Choosing moments to bound the energy of a seven-site cluster with 11 bonds in the Hubbard model

The seven sites have one orbital each, and the 11 bonds are 1–2–…–7, 1–5, 1–6, 2–4, 2–5 and 2–6. The Hamiltonian is H = −t Σ hᵢⱼ + U Σ nᵢ↑nᵢ↓, where hᵢⱼ = Σσ (c†ᵢσ cⱼσ + h.c.) hops along a bond. Here t = 1 and U = 2, so energies are in units of t.

E₀ is the lowest energy of this finite lattice model with four electrons. Which of 10 families of constraints raise a lower bound on it most cheaply?

Bounds are rounded outwards (lower ones down, upper ones up), and in the table of candidates, shares between 1.5% and 2% are rounded down. Unless stated otherwise, gaps and percentages come from the printed numbers.

The one-electron levels are −3.581, −1.247, −0.276, 0.445, 1.318, 1.538 and 1.802, so four free electrons close a shell below a gap of 0.971, at a total of −9.66. With the interaction, the best determinant found gives E₀ ≤ −8.44834, and a Lanczos vector of spin 0 over 441 determinants gives E₀ ≤ −8.67458. Their difference, 0.22624, serves as the correlation energy.

A ground state makes the matrix ⟨A†B⟩ positive semidefinite for A, B in any list of operators, and has ⟨A†(Σnᵢ − 4)⟩ = 0, so the least ⟨H⟩ under these conditions is a lower bound. The first list has 1, cᵢσ, nᵢ, nᵢ↑nᵢ↓, cᵢ↑cᵢ↓, the spins Sᵢ and their adjoints. Averaging over spin rotations leaves 161 unknown moments, and the bound is −9.65526, which up to rounding is no better than dropping the interaction. No state has the optimal moments found. They make site 6 empty, single and double with probabilities p₀ = 0.231, p₁ = 0.769 and p₂ = 0.000, for which Cauchy–Schwarz limits √(⟨h₁₆⟩² + ⟨h₂₆⟩² + ⟨h₅₆⟩² + ⟨h₆₇⟩²) to √(8p₁)(√p₀ + √p₂) = 1.19, yet they have √(1.195² + 0.562² + 0.910² + 0.871²) = 1.82.

At site 1 the equations of motion are
  [c₁↑, H] = −c₂↑ − c₅↑ − c₆↑ + 2n₁↓c₁↑,
  [n₁↓c₁↑, H] = 2n₁↓c₁↑ − (n₁↓c₂↑ − S⁻₁c₂↓ + c†₂↓c₁↑c₁↓) − (n₁↓c₅↑ − S⁻₁c₅↓ + c†₅↓c₁↑c₁↓) − (n₁↓c₆↑ − S⁻₁c₆↓ + c†₆↓c₁↑c₁↓).
They suggest some of these 10 candidates, each taken together with adjoints, spin-rotated images and i ↔ j:
- Hubbard operators: nᵢ↓cᵢ↑ on the 7 sites
- bond hops: c†ᵢσ cⱼσ′ on the 11 bonds
- bond pairs: cᵢσ cⱼσ′ on the 11 bonds
- spin-dressed electrons: Sᶻᵢcⱼ↑ + S⁻ᵢcⱼ↓ on the 11 bonds
- charge-dressed electrons: nᵢcⱼ↑ on the 11 bonds
- pair-dressed holes: c†ⱼ↓cᵢ↑cᵢ↓ on the 11 bonds
- exchange operators: Sᵢ·Sⱼ on the 11 bonds
- spin twists: Sᵢ×Sⱼ on the 11 bonds
- distant charge dressings: nᵢcₖ↑ on the 8 pairs i, k two bonds apart
- two-site density matrices: ρ ⪰ 0 on the 11 bonds

Each round tries every candidate left. The table gives the share of the remaining gap that it closes, and in brackets the moments that it adds. Of those that close at least 2% and a third of the round's largest share, the best per added moment is kept. A row ends when its family is kept. We stop after six rounds. Figures for sets whose bounds aren't printed use unrounded values.

candidate | round 1 | round 2 | round 3 | round 4 | round 5 | round 6
Hubbard operators | 83% (63)
bond hops | 81% (330) | 46% (308) | 26% (239) | 16% (239) | 8% (181) | 1.6% (159)
bond pairs | 17% (187) | 0% (165) | 0% (136) | 0% (136) | 13% (67) | 4% (67)
spin-dressed electrons | 0% (334) | 75% (375)
charge-dressed electrons | 22% (310) | 63% (351) | 60% (528) | 49% (528) | 66% (705)
pair-dressed holes | 71% (294) | 45% (382) | 31% (559) | 53% (559)
exchange operators | 0% (147) | 0% (147) | 0.2% (129) | 0% (129) | 0% (129) | 0% (107)
spin twists | 0% (54) | 0% (54) | 0% (54) | 0% (54) | 0% (54) | 0% (54)
distant charge dressings | 0% (200) | 30% (256) | 19% (497) | 18% (497) | 22% (711) | 45% (553)
two-site density matrices | 31% (33) | 24% (0) | 22% (0)

round | added | moments | largest block | seconds for the kept set | E₀ ≥ | gap/correlation energy
1 | Hubbard operators | 224 | 14 | 0.05 | −8.83703 | 72%
2 | spin-dressed electrons | 599 | 36 | 0.5 | −8.71505 | 18%
3 | two-site density matrices | 599 | 36 | 0.4 | −8.70629 | 14%
4 | pair-dressed holes | 1158 | 58 | 1.6 | −8.68955 | 6.6%
5 | charge-dressed electrons | 1863 | 80 | 4.9 | −8.67970 | 2.3%
6 | distant charge dressings | 2416 | 92 | 10 | −8.67740 | 1.2%

The spin-dressed electrons work together with the Hubbard operators: they raise the bound by under 0.001 in round 1, but by 0.12198 in round 2. Once the Hubbard operators are in, the gain from bond hops falls from 0.798 to 0.074. Leaving one family out of the final set multiplies its gap by 4.1 (Hubbard operators), 4.8 (spin-dressed electrons), 1.00 (two-site density matrices), 2.6 (pair-dressed holes), 4.1 (charge-dressed electrons) and 1.82 (distant charge dressings).

Here are some uncertified moments of the optima found, beside the trial state's. Spin correlations are left out where the energy needn't fix them yet.

moment | round 1 | round 2 | round 6 | trial state
⟨n₁⟩ | 0.497 | 0.489 | 0.489 | 0.489
⟨n₂⟩ | 0.578 | 0.587 | 0.589 | 0.589
⟨n₃⟩ | 0.621 | 0.647 | 0.647 | 0.648
⟨n₄⟩ | 0.641 | 0.668 | 0.677 | 0.678
⟨n₅⟩ | 0.481 | 0.468 | 0.465 | 0.464
⟨n₆⟩ | 0.699 | 0.696 | 0.701 | 0.702
⟨n₇⟩ | 0.483 | 0.444 | 0.431 | 0.429
⟨n₁↑n₁↓⟩ | 0.026 | 0.033 | 0.037 | 0.037
⟨n₂↑n₂↓⟩ | 0.058 | 0.065 | 0.066 | 0.066
⟨n₃↑n₃↓⟩ | 0.031 | 0.050 | 0.058 | 0.059
⟨n₄↑n₄↓⟩ | 0.046 | 0.069 | 0.075 | 0.076
⟨n₅↑n₅↓⟩ | 0.031 | 0.037 | 0.038 | 0.039
⟨n₆↑n₆↓⟩ | 0.057 | 0.087 | 0.092 | 0.092
⟨n₇↑n₇↓⟩ | 0.008 | 0.011 | 0.013 | 0.013
⟨h₁₂⟩ | 0.662 | 0.633 | 0.631 | 0.630
⟨h₁₅⟩ | 0.875 | 0.834 | 0.831 | 0.831
⟨h₁₆⟩ | 1.040 | 1.102 | 1.114 | 1.116
⟨h₂₃⟩ | 0.792 | 0.823 | 0.823 | 0.825
⟨h₂₄⟩ | 0.961 | 0.991 | 0.997 | 0.998
⟨h₂₅⟩ | 0.935 | 0.932 | 0.933 | 0.933
⟨h₂₆⟩ | 0.555 | 0.538 | 0.533 | 0.531
⟨S₁·S₂⟩ | – | −0.045 | −0.042 | −0.042
⟨S₁·S₅⟩ | – | −0.070 | −0.070 | −0.071
⟨S₁·S₆⟩ | – | −0.147 | −0.147 | −0.148
⟨S₂·S₃⟩ | – | −0.070 | −0.071 | −0.071
⟨S₂·S₄⟩ | – | −0.112 | −0.115 | −0.115
⟨S₂·S₅⟩ | – | −0.096 | −0.096 | −0.095

With the multipliers checked in interval arithmetic, the families kept give −8.67740 ≤ E₀ ≤ −8.67458. For other values of U, here is the bracket with the first list and Hubbard operators, and the share of it that one more family closes.

U | −8 | −2 | 1 | 4 | 8 | 16
E₀ ≤ | −19.174 | −11.192 | −9.106 | −8.061 | −7.382 | −6.809
E₀ ≥ | −19.735 | −11.355 | −9.157 | −8.461 | −8.078 | −7.792
bond hops | 5% | 24% | 48% | 42% | 37% | 36%
bond pairs | 0% | 0% | 0% | 3% | 5% | 5%
spin-dressed electrons | 16% | 45% | 74% | 75% | 73% | 73%
charge-dressed electrons | 42% | 49% | 66% | 59% | 56% | 57%
pair-dressed holes | 22% | 34% | 48% | 38% | 29% | 20%
exchange operators | 0% | 0% | 0% | 0% | 0% | 0%
spin twists | 0% | 0% | 0% | 0% | 0% | 0%
distant charge dressings | 10% | 29% | 34% | 24% | 18% | 13%
two-site density matrices | 9% | 9% | 24% | 24% | 22% | 22%